Testing the textbook uncertainty estimate for a linear-plus-quadratic potential in five dimensions

(a) A particle in five dimensions has H = −∇² + V with V = r²/2 + 2r (ħ²/2m = 1). E₀ is its lowest energy. The kinetic energy here is at least (25/4)/⟨r²⟩. Let C be the minimum over s > 0 of F = 25/(4s²) + V(s). Prove or refute the claim E₀ ≥ C.
(b) As in (a), with V = r² + 2r.
(c) As in (a), with V = 2r² + 2r.

Bounds, including those on C, are rounded outwards (lower ones down, upper ones up). Gaps and percentages come from the rounded numbers as printed.

(a) The ground state has no node, so work among radial states. Here ∇²ψ = ψ″ + 4ψ′/r, with weight r⁴.

Jensen's inequality would settle it if V were convex in r², but 2r is concave in it. Here F = s²/2 + 2s + 25/(4s²), and
  s²(F − 172/25) = s⁴/2 + 2s³ − 172s²/25 + 25/4 = (s − 3/2)²(s²/2 + 7s/2 + 575/328) + (1521/2050)(s − 275/156)² ≥ 0
while F(3/2) = 9/8 + 3 + 25/9 = 497/72 < 6.903. So C is at most that, and at least 172/25 = 6.88.

The state ψ = e^(−a²r²/2) has ⟨rⁿ⁺²⟩/⟨rⁿ⟩ = (n + 5)/(2a²) and ⟨r⟩ = 8/(3√π·a), and kinetic energy 5a²/2. So ⟨H⟩ = 5a²/2 + 5/(4a²) + 16/(3√π·a), which has a minimum near a = 1.03, and a = 1 gives E₀ ≤ 5/2 + 5/4 + 16/(3√π) = 15/4 + 16/(3√π) < 6.760. That is less than C, so the claim is false.

A valid lower bound. For real W(r), integrating ‖ψ′ + Wψ‖² by parts gives H = A†A + U, with A = d/dr + W and U = V + div W − W², where div W = W′ + 4W/r (it is enough to treat ψ that vanish near r = 0). As A†A ≥ 0, E₀ ≥ inf U, and a number lies under U if the difference can be written with no negative term. With W = br + a, U = (1/2 − b²)r² + (2 − 2ab)r + 5b − a² + 4a/r, and inf U is largest near a = 0.548 and b = 0.707. For W = 7r/10 + 1/2,
  div W = 7/2 + 2/r and W² = 49r²/100 + 7r/10 + 1/4
  U = r²/100 + 13r/10 + 13/4 + 2/r
  r(U − 162/25) = r³/100 + 13r²/10 − 323r/100 + 2 = (r − 1)²(r/100 + 39/200) + (9/8)(r − 19/15)² ≥ 0
so E₀ ≥ 162/25 = 6.48.

So 6.480 ≤ E₀ ≤ 6.760, a gap of 4.1% of the zero-point energy. Numerically (uncertified) E₀ ≈ 6.7474. On the same scale the lower bound misses it by 4.0%, and the upper by 0.19%. C ≈ 6.9003 lies above the numerical E₀ by 2.3% of that scale.

(b) Jensen's inequality would settle it if V were convex in r², but 2r is concave in it. Here F = s² + 2s + 25/(4s²), and
  s²(F − 127/16) = s⁴ + 2s³ − 127s²/16 + 25/4 = (s − 11/8)²(s² + 19s/4 + 199/64) + (1/8)(s − 55/32)² + 17/8192 ≥ 0
while F(4/3) = 16/9 + 8/3 + 225/64 = 4585/576 < 7.961. So C is at most that, and at least 127/16 > 7.937.

The state ψ = e^(−a²r²/2) has ⟨rⁿ⁺²⟩/⟨rⁿ⟩ = (n + 5)/(2a²) and ⟨r⟩ = 8/(3√π·a), and kinetic energy 5a²/2. So ⟨H⟩ = 5a²/2 + 5/(2a²) + 16/(3√π·a), which has a minimum near a = 1.14, and a = 6/5 gives E₀ ≤ 18/5 + 125/72 + 40/(9√π) < 7.844. That is less than C, so the claim is false.

A valid lower bound. With W = br + a, U = (1 − b²)r² + (2 − 2ab)r + 5b − a² + 4a/r, and inf U is largest near a = 0.425 and b = 1.00. For W = r + 1/2,
  div W = 5 + 2/r and W² = r² + r + 1/4
  U = r + 19/4 + 2/r
  r(U − 515/68) = r² − 48r/17 + 2 = (r − 24/17)² + 2/289 ≥ 0
so E₀ ≥ 515/68 > 7.573.

So 7.573 ≤ E₀ ≤ 7.844, a gap of 3.5% of the zero-point energy. Numerically (uncertified) E₀ ≈ 7.8093. On the same scale the lower bound misses it by 3.0%, and the upper by 0.44%. C ≈ 7.9463 lies above the numerical E₀ by 1.8% of that scale.

(c) Jensen's inequality would settle it if V were convex in r², but 2r is concave in it. Here F = 2s² + 2s + 25/(4s²), and
  s²(F − 48/5) = 2s⁴ + 2s³ − 48s²/5 + 25/4 = s(s − 6/5)²(2s + 34/5) + (96/25)(s − 51/40)² + 19/2500 ≥ 0
while F(5/4) = 25/8 + 5/2 + 4 = 77/8 = 9.625. So C is at most that, and at least 48/5 = 9.6.

The state ψ = e^(−a²r²/2) has ⟨rⁿ⁺²⟩/⟨rⁿ⟩ = (n + 5)/(2a²) and ⟨r⟩ = 8/(3√π·a), and kinetic energy 5a²/2. So ⟨H⟩ = 5a²/2 + 5/a² + 16/(3√π·a), which has a minimum near a = 1.29, and a = 4/3 gives E₀ ≤ 40/9 + 45/16 + 4/√π = 1045/144 + 4/√π < 9.514. That is less than C, so the claim is false.

A valid lower bound. With W = br + a, U = (2 − b²)r² + (2 − 2ab)r + 5b − a² + 4a/r, and inf U is largest near a = 0.320 and b = 1.41. For W = 7r/5 + 3/10,
  div W = 7 + 6/(5r) and W² = 49r²/25 + 21r/25 + 9/100
  U = r²/25 + 29r/25 + 691/100 + 6/(5r)
  r(U − 93/10) = r³/25 + 29r²/25 − 239r/100 + 6/5 = (r − 1)²(r/25 + 471/400) + (1/16)(r − 3/5)² ≥ 0
so E₀ ≥ 93/10 = 9.3.

So 9.300 ≤ E₀ ≤ 9.514, a gap of 2.3% of the zero-point energy. Numerically (uncertified) E₀ ≈ 9.4957. On the same scale the lower bound misses it by 2.1%, and the upper by 0.19%. C ≈ 9.6159 lies above the numerical E₀ by 1.3% of that scale.